Weighted clusters for the spin-1/2 Heisenberg model in a field on the kagome lattice with bonds across the hexagons, J = (1, 1), h = 3

Spins 1/2 sit on the infinite kagome lattice with bonds across the hexagons. Its 2D cell has three sites (A1 to A3), and A2(0,1) is A2 shifted by (0,1) cells. Each cell's nine bonds form two symmetry classes:
class 1, J₁ = 1: A1–A2, A1–A2(0,1), A1–A3, A1–A3(−1,1), A2–A3, A2–A3(−1,0) (making a connected net)
class 2, J₂ = 1: A1–A1(1,0), A2–A2(1,−1), A3–A3(0,1) (diameters of the hexagons, making chains)
H = Σ J Sᵢ·Sⱼ − h Σ Sᶻᵢ counts each bond once, with h = 3 and ħ = 1. Bound the ground-state energy per site, e.

Bounds are rounded outwards (lower ones down, upper ones up), and a tiny safety margin can shift even round values. Unless stated otherwise, gaps and percentages come from the printed numbers.

Let c₁, c₂ be the means of ⟨S·S⟩ over each class and m that of ⟨Sᶻ⟩ over the sites. Then e = 2c₁ + c₂ − 3m. Let each bond take the field 0.5 |J| from each end. One bond splits by its total Sᶻ, with levels −0.75, 0.25, −0.25, 0.75. Term by term, e ≥ −3 × 0.75 = −2.2500.

Any state bounds e from above. These repeat a unit along the given cell vectors, perhaps with commuting or disjoint gates on top, so that interval arithmetic can evaluate them on the infinite lattice.
optimized unit | repeated by | e ≤
twelve unentangled spins | (2,0) (0,2) | −0.9440
twelve spins with 36 commuting gates exp(−iθSᶻSᶻ), one a bond, in local axes | (2,0) (0,2) | −1.0001
one 12-site cluster | (2,0) (0,2) | −0.9854
one 12-site cluster joined by three 4-site gates | (2,0) (0,2) | −1.0019

For Anderson's cluster bound, spread one cell's total couplings, 6 for c₁, 3 for c₂ and −9 for m, over the matching terms in a cluster, to make an operator W. Averaged over its symmetry copies, ⟨W⟩ = 3e in the ground state, so e ≥ λ/3 for its lowest eigenvalue λ. The weights can be tuned, and other terms added with weights that cancel over equivalent places, since neither changes that average. These are six of 48 clusters tried with tuned weights, each the best trade-off of bound and simplicity in its size range, except V, picked as a weaker contrast:
I, a square with one of its twelve neighbours: A1, A3, A3(0,1), A1(1,0), A2
II, A1 with its six neighbours: A1, A1(1,0), A1(−1,0), A2, A3, A2(0,1), A3(−1,1)
III, A1 with its six neighbours and two further sites: A1, A2, A3, A2(0,1), A3(−1,1), A1(−1,0), A2(−1,1), A3(−1,0), A1(1,0)
IV, a square with eight of its twelve neighbours: A1, A3, A3(0,1), A1(1,0), A2(1,0), A2(0,1), A2, A2(1,1), A1(0,1), A3(1,0), A1(1,−1), A3(−1,1)
V, a hexagon with six of its 21 neighbours: A1, A3, A3(0,−1), A2(0,−1), A2(−1,0), A1(−1,0), A1(1,−1), A1(−1,−1), A2(1,−1), A2(−1,1), A3(−1,1), A3(−1,−1)
VI, a class-2 bond with its ten neighbours and two further sites: A1, A1(1,0), A2(0,1), A2(1,0), A3, A3(0,1), A2, A2(1,1), A3(−1,1), A3(1,0), A1(−1,0), A2(−1,1), A1(2,0), A2(2,0)

The table has certified lower bounds on e, with the number of free weights in brackets. The gap is from a row's best bound to the best trial state's energy, relative to that energy's magnitude, 1.0019.
cluster | sites | bonds by class | equal weights | tuned weights | added pair terms | added three-site terms | gap | seconds
I | 5 | 4+2 | −1.3444 | −1.2202 (4) | −1.2167 (8) | −1.2064 (13) | 20% | 0.2
II | 7 | 6+2 | −1.6920 | −1.1650 (3) | −1.1616 (7) | −1.1610 (9) | 16% | 0.8
III | 9 | 10+4 | −1.4309 | −1.1486 (11) | −1.1176 (39) | −1.1019 (137) | 10% | 5
IV | 12 | 18+3 | −1.5849 | −1.1269 (2) | −1.1222 (6) | −1.1202 (15) | 12% | 4
V | 12 | 12+3 | −1.5124 | −1.3869 (3) | −1.2448 (13) | −1.2401 (33) | 24% | 3
VI | 14 | 18+7 | −1.2655 | −1.1092 (18) | −1.0824 (84) | not run | 8.0% | 41
On VI, tuned weights close 59% of the gap from −1.2655 and added pair terms 10%. The 9 sites of III beat the 12 of V by 0.1382.

Number the sites of IV from 1 to 12. Each row's terms share its weight evenly.
for | terms | equal weight | mean in a ground state of that W | tuned weight
c₁ | 1–2, 1–6, 2–5, 3–4, 3–6, 4–5 | 2 | −0.153 | 2.55
c₁ | 1–7, 1–12, 2–7, 2–11, 3–8, 3–9, 4–8, 4–10, 5–10, 5–11, 6–9, 6–12 | 4 | −0.043 | 3.45
c₂ | 1–4, 2–3, 5–6 | 3 | −0.676 | 3
m | 1, 2, 3, 4, 5, 6 | −4.5 | 0.010 | −7.93
m | 7, 8, 9, 10, 11, 12 | −4.5 | 0.490 | −1.07
Equal weights let m be 0.010 on site 1 but 0.490 on the equivalent site 7. Tuning gives these two terms the weights −1.3 and −0.18, and both means become 0.220 in a mixture of the tuned W's lowest states. For total Sᶻ = 0, 1, 2, 3, 4, W's lowest levels are −3.3519, −3.3771, −3.3807, −3.3796, −3.3807, and no other sector goes below the least of them. With these rounded weights, interval Cholesky factorization proves W ≥ −3.3807, so e ≥ −1.1269.

That optimum still tells apart operators that the lattice makes equivalent. Added terms equalize the sets (a) and (b) in turn, each the best of up to four tried, using two of the four further free weights.
set | added terms | mean just before its turn | weight
(a) | SˣSˣ + SʸSʸ on 1–2, 1–6, 2–5, 3–4, 3–6, 4–5 | −0.113 | −1.83
(a) | SˣSˣ + SʸSʸ on 1–7, 1–12, 2–7, 2–11, 3–8, 3–9, 4–8, 4–10, 5–10, 5–11, 6–9, 6–12 | −0.097 | 1.83
(b) | Sᶻ₁Sᶻ₃, Sᶻ₁Sᶻ₅, Sᶻ₂Sᶻ₄, Sᶻ₄Sᶻ₆, Sᶻ₃Sᶻ₅, Sᶻ₂Sᶻ₆ | 0.055 | 0.15
(b) | Sᶻ₇Sᶻ₁₂, Sᶻ₈Sᶻ₁₀, Sᶻ₈Sᶻ₉, Sᶻ₉Sᶻ₁₂, Sᶻ₇Sᶻ₁₁, Sᶻ₁₀Sᶻ₁₁ | 0.029 | −0.15
The five earlier weights are now 4.15, 1.85, 3, −8.45, −0.55. With this rounding, W ≥ −3.3677, so e ≥ −1.1226, a gain of 0.0043. With unrounded weights, the two steps bring 76% and 24% of the gain. The table's −1.1222 comes from a separate certificate, with all six free weights tuned to seven decimals.

The best lower bound is the table's entry for VI with added pair terms, whose certificate isn't printed. So −1.0824 ≤ e ≤ −1.0019, which is 0.0579 to 0.1384 below the unentangled state's −0.9440. Diagonalizing 15 sites with periods (2,−3) (1,1) gives an uncertified −1.0017, which the upper bound rules out for the infinite lattice.
uncertified mean | optimum of cluster VI | best trial state | difference × coefficient in e
c₁ | −0.0991 | −0.0412 | 0.1158
c₂ | −0.1929 | −0.1290 | 0.0639
m | 0.2304 | 0.2635 | −0.0993
The last column adds up to 0.0804, which differs from cluster VI's gap of 0.0805 owing to rounding.

Retuning cluster IV, without added terms, at other values of h gives these bounds, beside its uncertified means:
h | e ≥ | c₁ | c₂ | m
0 | −0.9234 | −0.15 | −0.63 | 0.00
1 | −0.9290 | −0.15 | −0.62 | 0.01
2 | −0.9716 | −0.14 | −0.49 | 0.10
4 | −1.3897 | −0.01 | −0.10 | 0.32
5 | −1.7501 | 0.15 | 0.12 | 0.44
7 | −2.7501 | 0.25 | 0.25 | 0.50
Used as a trial state at another h, the original ground state has energy e + (−m)(h − 3), which can't be below that row's bound. Since e ≤ −1.0019, h = 5 gives m ≤ (−1.7501 + 1.0019)/(−2) ≤ 0.375 and h = 1 gives m ≥ (−0.9290 + 1.0019)/2 ≥ 0.036.